Delsarte–Yudin and Cohn–Woo three-point bounds for 25 particles on the sphere S¹⁵ with the long-range repulsion −√r

N = 25 classical particles lie on the unit sphere in ℝ¹⁶, and r is the chord between two. The energy E sums −√r over all 300 pairs, and E₀ is its minimum.

Bounds are rounded outwards (lower ones down, upper ones up). The percentages that pairs and triples leave or close come from the printed bounds.

With t = x·y = 1 − r²/2, a pair has f(t) = −(2 − 2t)^(1/4). The zonal polynomials of S¹⁵ are P₁ = t, P₂ = (16t² − 1)/15, P₃ = (6t³ − t)/5, P₄ = (120t⁴ − 36t² + 1)/85, … By the addition theorem, each structure factor S_k = 1 + (2/25) Σ_pairs P_k(t) is a sum of squares. For h = Σ c_k P_k,
E = 312.5 c₀ − 12.5 h(1) + Σ_pairs (f − h) + 12.5 Σ_(k≥1) c_k S_k,
so E₀ ≥ 312.5 c₀ − 12.5 h(1) if h ≤ f and c₁, c₂, … ≥ 0.

Where should h touch f? The uniform moments are ⟨t^j⟩ = 0, 1/16, 0, … If S₁ to S_m vanished, a particle's 24 partners would have Σ t^j = 25⟨t^j⟩ − 1 = −1, 9/16, −1, … up to j = m. Rule m, the Gauss or Radau quadrature for these sums, puts w partners at each root t of a polynomial. As f's derivatives are nonnegative, its Hermite interpolant there is an h ≤ f. Each has c_k ≥ 0, and proves E₀ ≥ 12.5 Σ w f. The last column is the rule's own 1 + Σ w P_(m+1)(t), which no real configuration can make negative. All entries are calculated from the unrounded t and w.
m | polynomial | t (w) | f(t) | lower bound | S_(m+1)
1 | 24t + 1 | −1/24 (24) | −1.201 | −360.422 | −0.56
2 | (t + 1)(368t + 7) | −1 (0.55), −0.019 (23.45) | −1.414, −1.195 | −359.9661 | 0.53
At m = 3, 128t² + 240t + 7 has a root outside (−1, 1). Rule 2 has S₄ = 1.8, S₅ = 0.42, S₆ = 1.5, S₇ = 0.46, S₈ = 1.6, and nothing negative up to k = 14, so by duality those degrees add nothing.

For an explicit h of degree 2, round the nodes to −1, 0, 0 (doubled where h is tangent). Calculated unrounded and shown to 6 decimals, f's divided differences are
order 0: −1.414214, −1.189207, −1.189207
order 1: 0.225006, 0.297302
order 2: 0.072295
h = −1.414214 + 0.225006(t + 1) + 0.072295(t + 1)t
= −1.189207 + 0.297302t + 0.072295t²
= −1.184689 + 0.297302 P₁ + 0.067777 P₂.
Here f − h = (t + 1)t² f⁽³⁾(ξ)/6 ≥ 0, h(1) = −0.81961 and E₀ ≥ −359.971.

Could real particles follow rule 2? Call its shells A, B. The polynomials ℓ_a = Σ ℓ_ak P_k that are 1 on shell a and 0 on the others are −0.0194 − 1.0194 P₁, 1.0194 + 1.0194 P₁. Sums of their products would be uniform averages, so a pair in shell c, at t, would carry 25 Σ ℓ_ak ℓ_bk P_k(t)/n_k − ℓ_a(1)δ_bc − ℓ_b(1)δ_ac triangles with the other sides a and b, where n_k = 1, 16 counts harmonics. The table uses the unrounded t and ℓ.
ab on c | Gram determinant | count
AA on A | −4 | 0.463
AB on A | −1.038 | −0.909
BB on A | −0.001 | 24.355
AA on B | −1.038 | −0.021
AB on B | −0.001 | 0.576
BB on B | 0.999 | 21.87
The count is negative for AB on A and AA on B. The count is positive, although a negative determinant forbids the triangle, for AA on A, BB on A and AB on B.

For three distinct particles x, y, z let u = x·y, v = x·z, p = y·z − uv and q = (1 − u²)(1 − v²). The zonal polynomials of the azimuths about x become Q₀ = 1, Q₁ = p, Q₂ = (15p² − q)/14, Q₃ = (17p³ − 3pq)/14, Q₄ = (323p⁴ − 102p²q + 3q²)/224, Q₅ = (399p⁵ − 190p³q + 15pq²)/224, … Averaged over triples, M_k[i, j] = 23⟨u^i v^j Q_k⟩ + ⟨u^(i+j) (1 − u²)^k⟩ is positive semidefinite, by the same addition theorem, and the Gram determinant requires q ≥ p². A semidefinite program adds this up to total degree D, and interval arithmetic verifies its bound.
D | moments | nearest shells t (w) with w > 0.06, uncertified | lower bound | seconds
4 | 10 | −1 (0.6), −0.02 (23.1), 0.12 (0.4) | −359.9529 | 0.1
6 | 22 | −0.92 (0.7), −0.04 (8.8), −0.001 (14.5) | −359.9342 | 0.3
8 | 40 | −1 (0.4), −0.96 (0.1), −0.23 (2.1), −0.002 (21.5) | −359.9130 | 0.5
10 | 66 | −1 (0.5), −0.21 (2.5), 0 (21) | no gain | 0.9
12 | 101 | −1 (0.5), −0.21 (2.5), 0 (21) | no gain | 0.9

The best of 1000 numerical descents has, numerically, 2 kinds of site (21 + 4). Its pairs lie at t = −1 (×2), −1/2 (×21), 0 (×277), where f = −1.414, −1.316, −1.189. Its verified energy gives −359.9130 ≤ E₀ ≤ −359.8763. Random positions average −354.505, so the correlation energy (the amount that the upper bound saves) is 5.371. Pairs alone leave 1.7% of the correlation energy. Triples close 14.7% of that at D = 4, 35.5% at D = 6, 59.1% at D = 8, 59.1% at D = 10 and 59.1% at D = 12, leaving 0.68%.

At D = 6 the gain over pairs (uncertified) falls to 8% without M₁ and 15% without M₂. It stays above 95% without any one of q ≥ p², M₀ and M₃. At D = 10, S₁ to S₄ are 0, 0.023, 0.60, 1.7 in the relaxed optimum (where 0 means under 10⁻⁴) and 0, 0.019, 0.76, 1.4 in the trial. On the trial, the certificate's slack comes from M₂ (73%), pairs off the contacts (22%) and smaller terms (5%). No pair's slack can exceed the gap, so interval bounds on it show that a ground state has every r ≥ 0.26.